Ground state of a quantum graph with four independent loops and one Dirichlet end

The wires are AB, AF, BC, DF, EF, FO of length 1; AC, BE, CD, DE of length 2. On each, the Hamiltonian is −d²/dx². At an end marked O, ψ = 0. At the vertices A to F, ψ is continuous and its outgoing slopes add up to zero. Bound the lowest level λ₁.

Bounds are rounded outwards (lower ones down, upper ones up), and the tabulated energies are rounded up. Gaps come from the printed bounds.

The total length is 14, and cutting FO would isolate a part from O, so rearrangement onto an interval with one free end gives λ₁ ≥ π²/784 ≥ 0.0125.

The torsion function w solves −w″ = 1. Its vertex values, named after the vertices, obey Σ(own − neighbour's)/ℓ = Σℓ/2, summed over a vertex's wires, of lengths ℓ:

5A − 2B − C − 2F = 4
−2A + 5B − 2C − E = 4
−A − 2B + 4C − D = 5
−C + 4D − E − 2F = 5
−B − D + 4E − 2F = 5
−A − D − E + 4F = 2

So (A, B, C, D, E, F) = (10412, 11218, 11458, 10054, 10006, 7911)/586.

wire | ℓ | w, with x from the first end | maximum | ∫w | ∫w²
AB | 1 | 5206/293 + 1099x/586 − x²/2 | 19.14 at B | 18.539 | 343.9
AC | 2 | 5206/293 + 1109x/586 − x²/2 | 19.56 at x = 1109/586 | 37.987 | 722.1
AF | 1 | 5206/293 − 1104x/293 − x²/2 | 17.77 at A | 15.717 | 248.6
BC | 1 | 5609/293 + 533x/586 − x²/2 | 19.557 at x = 533/586 | 19.431 | 377.6
BE | 2 | 5609/293 − 10x/293 − x²/2 | 19.14 at B | 36.885 | 681.0
CD | 2 | 5729/293 − 58x/293 − x²/2 | 19.553 at C | 37.377 | 699.5
DE | 2 | 5027/293 + 281x/293 − x²/2 | 17.62 at x = 281/293 | 34.899 | 609.0
DF | 1 | 5027/293 − 925x/293 − x²/2 | 17.16 at D | 15.412 | 238.6
EF | 1 | 5003/293 − 901x/293 − x²/2 | 17.08 at E | 15.371 | 237.3
FO | 1 | 27/2 − 13x − x²/2 | 27/2 at F | 41/6 | 61.9

For a positive function, the least value of −w″/w is a lower bound (Barta), so λ₁ ≥ 1/max w ≥ 0.05112. As a trial state, w gives λ₁ ≤ ∫w/∫w² ≈ 238.45/4219.5, at most 0.05652.

A bound on λ₂ comes from the trace of the Green function. Between vertices it is the inverse R of the conductance matrix, and 293R has the lower triangle

A: 494
B: 436 558
C: 426 478 588
D: 338 360 384 478
E: 340 376 362 356 476
F: 293 293 293 293 293 293

Setting ψ = 0 at all vertices lowers no level, and reduces Σ1/λₙ by T = Σℓ(Rᵤᵤ + Rᵤᵥ + Rᵥᵥ)/3 = (1488 + 3016 + 1080 + 1624 + 2820 + 2900 + 2620 + 1064 + 1062 + 293)/879 = 5989/293. It leaves the lowest levels π²/4 and π²/4. So 1/λ₁ ≤ T + 4/π², or λ₁ ≥ 0.04797, and 1/λ₂ ≤ T + 8/π² − 1/0.05652, or λ₂ ≥ 0.281.

With more digits, the energy of w is 238.452/4219.48 ≈ 0.056512, and its variance is 14/4219.48 − 0.056512² ≈ 0.0001243. Temple's bound is 0.056512 − 0.0001243/(0.281 − 0.056512), so λ₁ ≥ 0.05595, above Barta's 0.05112. Each further step solves −v″ = w and replaces w by v. The table gives its energy and variance, and Temple's bound both with λ₂ ≥ 0.281 and with λ₂ ≥ 0.673, which an exact count of levels proves.

step | upper | variance | lower, with 0.281 | with 0.673 | smaller gap/upper | time so far
1 | 0.056513 | 0.0001243 | 0.05595 | 0.05631 | 0.36% | <1 ms
2 | 0.056468303 | 1.17×10⁻⁷ | 0.05646778 | 0.05646811 | 0.00034% | 2 ms
3 | 0.05646815074 | 6.1×10⁻¹⁰ | 0.0564681480 | 0.0564681497 | 1.8×10⁻⁶% | 3 ms